Choosing moments to bound the energy of an eight-dot piece of the square lattice in the extended Hubbard model

The dots, with one orbital each, lie on a square grid:

 1   2   3
 4   5   6   7
         8

The nine nearest-neighbour bonds are 1–2–3, 4–5–6–7, 1–4, 2–5, 3–6 and 6–8. The Hamiltonian is H = −t Σ hᵢⱼ + U Σ nᵢ↑nᵢ↓ + Σ Vᵢⱼnᵢnⱼ, where hᵢⱼ = Σσ (c†ᵢσ cⱼσ + h.c.) hops along a bond. Here t = 1 and U = 4, so energies are in units of t. The last sum has each pair of dots once. At r spacings apart, Vᵢⱼ is 1/r rounded to 0.01.

E₀ is the lowest energy of this finite lattice model with eight electrons. Which of 10 families of constraints raise a lower bound on it most cheaply?

Bounds are rounded outwards (lower ones down, upper ones up). Unless stated otherwise, gaps and percentages come from the printed numbers.

The one-electron levels are ±2.550, ±1.461, ±0.600 and 0 (twice), so eight free electrons leave an open shell, with two in the two orbitals at 0, at a total of −9.22. With the interaction, the best determinant found, with Sᶻ = 1, gives E₀ ≤ 14.303, and a Lanczos vector of spin 1 over 4900 determinants gives E₀ ≤ 13.803. Their difference, 0.500, serves as the correlation energy.

A ground state makes the matrix ⟨A†B⟩ positive semidefinite for A, B in any list of operators, and has ⟨A†(Σnᵢ − 8)⟩ = 0, so the least ⟨H⟩ under these conditions is a lower bound. The first list has 1, cᵢσ, nᵢ, nᵢ↑nᵢ↓, cᵢ↑cᵢ↓, the spins Sᵢ and their adjoints. Averaging over spin rotations leaves 212 unknown moments, and the bound is 9.996. No state has the optimal moments found. They make dot 6 empty, single and double with probabilities p₀ = 0.000, p₁ = 1.000 and p₂ = 0.000, for which Cauchy–Schwarz limits √(⟨h₃₆⟩² + ⟨h₅₆⟩² + ⟨h₆₇⟩² + ⟨h₆₈⟩²) to √(8p₁)(√p₀ + √p₂) = 0.00, yet they have √(0.701² + 0.783² + 1.171² + 1.171²) = 1.96.

At dot 2 the equations of motion are
  [c₂↑, H] = −c₁↑ − c₃↑ − c₅↑ + 4n₂↓c₂↑ + φc₂↑,
  [n₂↓c₂↑, H] = 4n₂↓c₂↑ + φn₂↓c₂↑ − (n₂↓c₁↑ − S⁻₂c₁↓ + c†₁↓c₂↑c₂↓) − (n₂↓c₃↑ − S⁻₂c₃↓ + c†₃↓c₂↑c₂↓) − (n₂↓c₅↑ − S⁻₂c₅↓ + c†₅↓c₂↑c₂↓),
where φ = n₁ + n₃ + n₅ + 0.71n₄ + … is the potential of the other dots.
They suggest some of these 10 candidates, each taken together with adjoints, spin-rotated images and i ↔ j:
- Hubbard operators: nᵢ↓cᵢ↑ on the 8 dots
- bond hops: c†ᵢσ cⱼσ′ on the 9 bonds
- spin-dressed electrons: Sᶻᵢcⱼ↑ + S⁻ᵢcⱼ↓ on the 9 bonds
- charge-dressed electrons: nᵢcⱼ↑ on the 9 bonds
- exchange operators: Sᵢ·Sⱼ on the 9 bonds
- distant spin dressings: Sᶻᵢcₖ↑ + S⁻ᵢcₖ↓ on the 11 pairs i, k two bonds apart
- distant pair dressings: c†ₖ↓cᵢ↑cᵢ↓ on the 11 pairs i, k two bonds apart
- two-site density matrices: ρ ⪰ 0 on the 9 bonds
- three-site density matrices: ρ ⪰ 0 on the 15 connected triples
- stationarity conditions: ⟨[H, A†B]⟩ = 0, true of any eigenstate, for A and B of the form cᵢ↑ or nᵢ↓cᵢ↑

Each round tries every candidate left. The table gives the share of the remaining gap that it closes, and in brackets the moments that it adds. Of those that close at least 2% and a third of the round's largest share, the best per added moment is kept. A row ends when its family is kept. We stop after six rounds. Figures for sets whose bounds aren't printed use unrounded values.

candidate | round 1 | round 2 | round 3 | round 4 | round 5 | round 6
Hubbard operators | 73% (84) | 64% (57)
bond hops | 59% (305) | 44% (287) | 17% (287) | 27% (242)
spin-dressed electrons | 0% (264) | 37% (237) | 46% (345)
charge-dressed electrons | 45% (260) | 27% (233) | 29% (341) | 36% (516) | 28% (471)
exchange operators | 0% (144) | 0% (144) | 0% (144) | 0% (144) | 1% (186) | 0.4% (156)
distant spin dressings | 0% (363) | 11% (363) | 31% (426) | 21% (684) | 27% (636) | 38% (822)
distant pair dressings | 0% (330) | 3% (330) | 12% (440) | 7% (686) | 8% (686) | 9% (917)
two-site density matrices | 29% (27)
three-site density matrices | 55% (1080) | 37% (1053) | 32% (1020) | 37% (855) | 32% (765) | 30% (630)
stationarity conditions | 0% (112) | 0% (112) | 0% (112) | 0% (112) | 0.1% (103) | 0.1% (101)

round | added | moments | largest block | seconds for the kept set | E₀ ≥ | gap/correlation energy
1 | two-site density matrices | 239 | 16 | 0.2 | 11.099 | 541%
2 | Hubbard operators | 296 | 16 | 0.1 | 12.819 | 197%
3 | spin-dressed electrons | 641 | 34 | 0.3 | 13.273 | 106%
4 | bond hops | 883 | 34 | 0.4 | 13.416 | 77%
5 | charge-dressed electrons | 1354 | 52 | 1.6 | 13.523 | 56%
6 | three-site density matrices | 1984 | 52 | 5.9 | 13.606 | 39%

The spin-dressed electrons work together with the two-site density matrices: they raise the bound by under 0.001 in round 1, but by 1.010 in round 2. Once the Hubbard operators are in, the gain from bond hops falls from 1.192 to 0.166. Leaving one family out of the final set multiplies its gap by 1.00 (two-site density matrices), 2.0 (Hubbard operators), 2.4 (spin-dressed electrons), 1.11 (bond hops), 1.34 (charge-dressed electrons) and 1.42 (three-site density matrices).

Here are some uncertified moments of the optima found, beside the trial state's. Spin correlations are left out where the energy needn't fix them yet.

moment | round 1 | round 2 | round 6 | trial state
⟨n₁⟩ | 0.995 | 1.046 | 1.071 | 1.067
⟨n₂⟩ | 0.990 | 0.946 | 0.923 | 0.922
⟨n₃⟩ | 1.006 | 1.022 | 1.027 | 1.026
⟨n₄⟩ | 1.012 | 1.059 | 1.071 | 1.071
⟨n₅⟩ | 0.976 | 0.919 | 0.885 | 0.893
⟨n₆⟩ | 0.931 | 0.873 | 0.846 | 0.839
⟨n₇⟩ | 1.050 | 1.075 | 1.099 | 1.101
⟨n₁↑n₁↓⟩ | 0.040 | 0.117 | 0.148 | 0.146
⟨n₂↑n₂↓⟩ | 0.047 | 0.102 | 0.100 | 0.104
⟨n₃↑n₃↓⟩ | 0.055 | 0.107 | 0.128 | 0.130
⟨n₄↑n₄↓⟩ | 0.048 | 0.146 | 0.159 | 0.166
⟨n₅↑n₅↓⟩ | 0.027 | 0.067 | 0.071 | 0.076
⟨n₆↑n₆↓⟩ | 0.029 | 0.114 | 0.101 | 0.100
⟨n₇↑n₇↓⟩ | 0.068 | 0.104 | 0.133 | 0.138
⟨h₁₂⟩ | 1.098 | 0.919 | 0.882 | 0.823
⟨h₁₄⟩ | 1.067 | 1.040 | 0.963 | 0.976
⟨h₂₃⟩ | 1.212 | 1.185 | 1.215 | 1.261
⟨h₂₅⟩ | 0.730 | 0.577 | 0.507 | 0.480
⟨h₃₆⟩ | 0.953 | 0.749 | 0.724 | 0.642
⟨h₄₅⟩ | 1.048 | 1.078 | 1.081 | 1.081
⟨h₅₆⟩ | 0.874 | 0.739 | 0.720 | 0.671
⟨S₁·S₂⟩ | – | – | −0.212 | −0.191
⟨S₁·S₄⟩ | – | – | −0.257 | −0.265
⟨S₂·S₃⟩ | – | – | −0.356 | −0.383
⟨S₂·S₅⟩ | – | – | −0.109 | −0.108
⟨S₃·S₆⟩ | – | – | −0.129 | −0.101
⟨S₄·S₅⟩ | – | – | −0.302 | −0.295

With the multipliers checked in interval arithmetic, the families kept give 13.606 ≤ E₀ ≤ 13.803. For other values of U, here is the bracket with the first list and Hubbard operators, and the share of it that one more family closes.

U | 1 | 2 | 8 | 16
E₀ ≤ | 9.114 | 11.244 | 16.220 | 17.706
E₀ ≥ | 8.500 | 10.451 | 15.110 | 16.956
bond hops | 60% | 38% | 11% | 6%
spin-dressed electrons | 2% | 17% | 52% | 58%
charge-dressed electrons | 66% | 43% | 26% | 20%
exchange operators | 0% | 0% | 0% | 0%
distant spin dressings | 2% | 15% | 30% | 18%
distant pair dressings | 7% | 11% | 6% | 2%
two-site density matrices | 17% | 18% | 2% | 1%
three-site density matrices | 42% | 39% | 37% | 40%
stationarity conditions | 0% | 0% | 0% | 0%